Testing a trial state with one node for a well with exponential walls

A particle on the line has H = −d²/dx² + V with V = 9e^(−2x) − (1/4)e^(−x) + (1/2)e^(2x) (ħ²/2m = 1). E₀ < E₁ < … are its levels. Put y = e^(−x) > 0, so that y′ = −y and V = 9y² − y/4 + 1/(2y²). The state ψ = (y − 2/3)φ with φ = y⁴ e^(−8y) has as many nodes as the eigenfunction of E₁, and mean energy C. Prove or refute the claim E₁ ≤ C.

Bounds are rounded outwards (lower ones down, upper ones up), and C is rounded towards E₁. Gaps and percentages come from the rounded numbers as printed.

The variational principle covers the trial state only if it is orthogonal to the exact lowest state. Here ψ′/φ = 8y² − 31y/3 + 8/3. Averaging over the normalized φ², ⟨yⁿ⁺¹⟩/⟨yⁿ⟩ = (n + 8)/16, so ⟨1/y²⟩ = 128/21, ⟨1/y⟩ = 16/7, ⟨y⟩ = 1/2, ⟨y²⟩ = 9/32, ⟨y³⟩ = 45/256 and ⟨y⁴⟩ = 495/4096. Then
  norm = ⟨y² − 4y/3 + 4/9⟩ = 9/32 − 2/3 + 4/9 = 17/288
  kinetic = ⟨64y⁴ − 496y³/3 + 1345y²/9 − 496y/9 + 64/9⟩ = 495/64 − 465/16 + 1345/32 − 248/9 + 64/9 = 149/576
  potential = ⟨9y⁴ − 49y³/4 + 13y²/3 − y/9 + 1/2 − 2/(3y) + 2/(9y²)⟩ = 4455/4096 − 2205/1024 + 39/32 − 1/18 + 1/2 − 32/21 + 256/189 = 331495/774144
so C = (149/576 + 331495/774144)/(17/288) < 11.64.

Let ξ = P exp(−∫W dx) have one node. States that vanish at ξ's node form a subspace of codimension one, on which Barta's argument works on each side, so E₁ ≥ inf U with U = Hξ/ξ = V + W′ − W² + (2WP′ − P″)/P. W is chosen to cancel the pole, and primes mean d/dx. Take P = y − 1/2 and W = −3y − 1/3 + 2/(3y). Then
  2WP′ − P″ = 6y² − y/3 − 4/3 = (6y + 8/3)(y − 1/2)
  V + W′ − W² = 3y/4 + 35/9 + 10/(9y) + 1/(18y²)
  U = 27y/4 + 59/9 + 10/(9y) + 1/(18y²)
  y²(U − 123/10) = 27y³/4 − 517y²/90 + 10y/9 + 1/18 = (27/4)y(y − 9/20)² + (119/360)(y − 2/5)² + 5y/576 + 1/375 ≥ 0
so E₁ ≥ 123/10 = 12.3. That exceeds C, so the claim is false.

A second Ritz value is always an upper bound. Take φ = y⁴ e^(−8y) and the orthogonal χ = (y − 1/2)φ. Matrix elements are taken as (g, Hh) = ∫(g′h′ + Vgh). Averaging over the normalized φ², ⟨yⁿ⁺¹⟩/⟨yⁿ⟩ = (n + 8)/16, so ⟨1/y²⟩ = 128/21, ⟨1/y⟩ = 16/7, ⟨y⟩ = 1/2, ⟨y²⟩ = 9/32, ⟨y³⟩ = 45/256 and ⟨y⁴⟩ = 495/4096. Then
  (φ, Hφ) = ⟨73y² − 257y/4 + 16 + 1/(2y²)⟩ = 657/32 − 257/8 + 16 + 64/21 = 5009/672
  (φ, Hχ) = ⟨73y³ − 435y²/4 + 417y/8 − 8 + 1/(2y) − 1/(4y²)⟩ = 3285/256 − 3915/128 + 417/16 − 8 + 8/7 − 32/21 = −389/5376
  (χ, Hχ) = ⟨73y⁴ − 613y³/4 + 231y²/2 − 577y/16 + 9/2 − 1/(2y) + 1/(8y²)⟩ = 36135/4096 − 27585/1024 + 2079/64 − 577/32 + 9/2 − 8/7 + 16/21 = 39199/86016
  ‖χ‖² = ⟨y² − y + 1/4⟩ = 9/32 − 1/2 + 1/4 = 1/32
The Ritz values solve (E − 5009/672)(E − 39199/2688) = 151321/903168, so E₀ ≤ 19745/1792 − √((19163/5376)² + 151321/903168) < 7.44 and E₁ ≤ 19745/1792 + √((19163/5376)² + 151321/903168) < 14.61.

So 12.30 ≤ E₁ ≤ 14.61, a gap of 35% of the spacing E₁ − E₀ (6.69). Numerically (uncertified) E₁ ≈ 13.943. On the same scale the lower bound misses it by 25%, and the upper by 10%.